Temple and Schur bounds for Fe₄ as a sulfide-bridged chain

Sites 1, 2, 4 are Fe²⁺ (s = 2); site 3 is Fe³⁺ (s = 5/2). H = Σ J Sᵢ·Sⱼ over 3 bonds (model values, cm⁻¹):
J = 200 on 2–3
J = 130 on 3–4
J = 120 on 1–2
Bound E(S), the lowest energy of total spin S, and find the ground state's spin.

Bounds are rounded outwards (lower ones down, upper ones up), and the squared elements w and the terms of Schur's sum are rounded up. Errors and differences come from the printed numbers.

With S(…) summing spins, H is H₀ = 130 S(2,4)·S₃ plus V = 120 S₁·S₂ + 70 S₂·S₃. If S(2,4) and S(2,3,4) have spins a and b, H₀ has Kambe's levels ε = −65 a(a+1) + 65 b(b+1) − 568.75. Piece by piece,
  70 S₂·S(1,3) ≥ −70×2×(9/2 + 1) = −770
  50 S₁·S₂ ≥ −50×2×(2 + 1) = −300
Pairs in several pieces get their full J: 70 + 50 = 120 on 1–2. So V ≥ −770 − 300 = −1070.

By Weyl, a sector's nth level is at least its nth ε − 1070; ρ is this bound for n = 2. Its first Kambe state has ⟨H⟩ = η ≥ E, where each bond of V adds J × projection factors × the dot product of the groups it joins. V's squared elements w to other states follow from 6j symbols, and only nonzero ones are listed. Temple gives E ≥ η − Σw/(ρ − η) if η < ρ. The Schur complement gives E ≥ L if L < ρ and Σ w/(ε − 1070 − L) ≤ η − L.

S = 1/2, 9 multiplets: (a, b) = (4, 3/2) at ε = −1625, (4, 5/2) at −1300, (3, 3/2) at −1105, (3, 5/2) at −780, …
  η = −1625 + 120×(−9/2) + 70×(1/2)×(−25/2) = −2602.5, and ρ = −2370.
  To (4, 5/2) at −1300: w = 120²×1/2 = 7200
  To (3, 3/2) at −1105: w = (6×120 − 5×70)²×27/560 < 6601
  To (3, 5/2) at −780: w = 120²×1/70 < 205.8
  Temple: E ≥ −2602.5 − 14006.8/232.5 ≥ −2662.8.
  Schur: L = −2643.3 works, as 7200/273.3 + 6601/468.3 + 205.8/793.3 ≤ 26.35 + 14.1 + 0.26 = 40.71 ≤ 40.8.

S = 3/2, 15 multiplets: (a, b) = (4, 3/2) at ε = −1625, (3, 1/2) at −1300, (4, 5/2) at −1300, (3, 3/2) at −1105, …
  η = −1625 + 120×(−3) + 70×(1/2)×(−25/2) = −2422.5, and ρ = −2370.
  To (3, 1/2) at −1300: w = 120²×27/14 < 27772
  To (4, 5/2) at −1300: w = 120²×7/4 = 25200
  To (3, 3/2) at −1105: w = (4×120 − 5×70)²×27/560 < 814.9
  To (3, 5/2) at −780: w = 120²×1/20 = 720
  Temple: E ≥ −2422.5 − 54506.9/52.5 ≥ −3460.8, worse than Weyl's −2695.
  Schur: L = −2629.5 works, as 27772/259.5 + 25200/259.5 + 814.9/454.5 + 720/779.5 ≤ 107.03 + 97.11 + 1.8 + 0.93 = 206.87 ≤ 207.

S = 5/2, 18 multiplets: (a, b) = (4, 3/2) at ε = −1625, (3, 1/2) at −1300, (4, 5/2) at −1300, (3, 3/2) at −1105, …
  η = −1625 + 120×(−1/2) + 70×(1/2)×(−25/2) = −2122.5, and ρ = −2370.
  To (3, 1/2) at −1300: w = 120²×3 = 43200
  To (4, 5/2) at −1300: w = 120²×3 = 43200
  To (3, 3/2) at −1105: w = (2×120 − 15×70)²×3/560 < 3515
  To (3, 5/2) at −780: w = 120²×3/35 < 1235
  Temple fails, as η ≥ ρ.
  Schur: L = −2568.5 works, as 43200/198.5 + 43200/198.5 + 3515/393.5 + 1235/718.5 ≤ 217.64 + 217.64 + 8.94 + 1.72 = 445.94 ≤ 446.

S = 7/2, 18 multiplets: (a, b) = (4, 3/2) at ε = −1625, (4, 5/2) at −1300, (3, 3/2) at −1105, (4, 7/2) at −845, …
  η = −1625 + 120×3 + 70×(1/2)×(−25/2) = −1702.5, and ρ = −2370.
  To (4, 5/2) at −1300: w = 120²×3 = 43200
  To (3, 3/2) at −1105: w = (4×120 + 5×70)²×27/560 < 33215
  To (3, 5/2) at −780: w = 120²×3/35 < 1235
  Temple fails, as η ≥ ρ.
  Schur: L = −2440.7 works, as 43200/70.7 + 33215/265.7 + 1235/590.7 ≤ 611.04 + 125.01 + 2.1 = 738.15 ≤ 738.2.

Diagonalization certifies −2622.6375 ≤ E(1/2) ≤ −2622.6374. Errors from that upper end, relative to η − E ≈ −2602.5 + 2622.6374 = 20.1374, with Schur and Ritz keeping the lowest Kambe states exactly:
  Weyl: ≥ −2695 (359%)
  Temple: ≥ −2662.8 (199%)
  1 state: ≥ −2643.3 (103%), ≤ −2602.5 (100%)
  2 states: ≥ −2628.2 (28%), ≤ −2617.2 (27%)
  3 states: ≥ −2623.15 (2.5%), ≤ −2622.02 (3.1%)
  5 states: ≥ −2622.6445 (0.035%), ≤ −2622.6278 (0.048%)
Second-order perturbation theory, −2602.5 − 7200/325 − 6601/520 − 205.8/845 ≈ −2637.6, is too low by 74% of η − E.

For other spins Weyl gives E(9/2) ≥ −2370 from (4, 5/2), E(11/2) ≥ −1915 from (4, 7/2), E(13/2) ≥ −1330 from (4, 9/2), and no less for the rest. That leaves S = 1/2 and 3/2 open. With every sector diagonalized, E(1/2) ≤ −2622.6374 and any other spin has E ≥ −2525.69, so 1/2 is lowest, by at least 96.9474 cm⁻¹.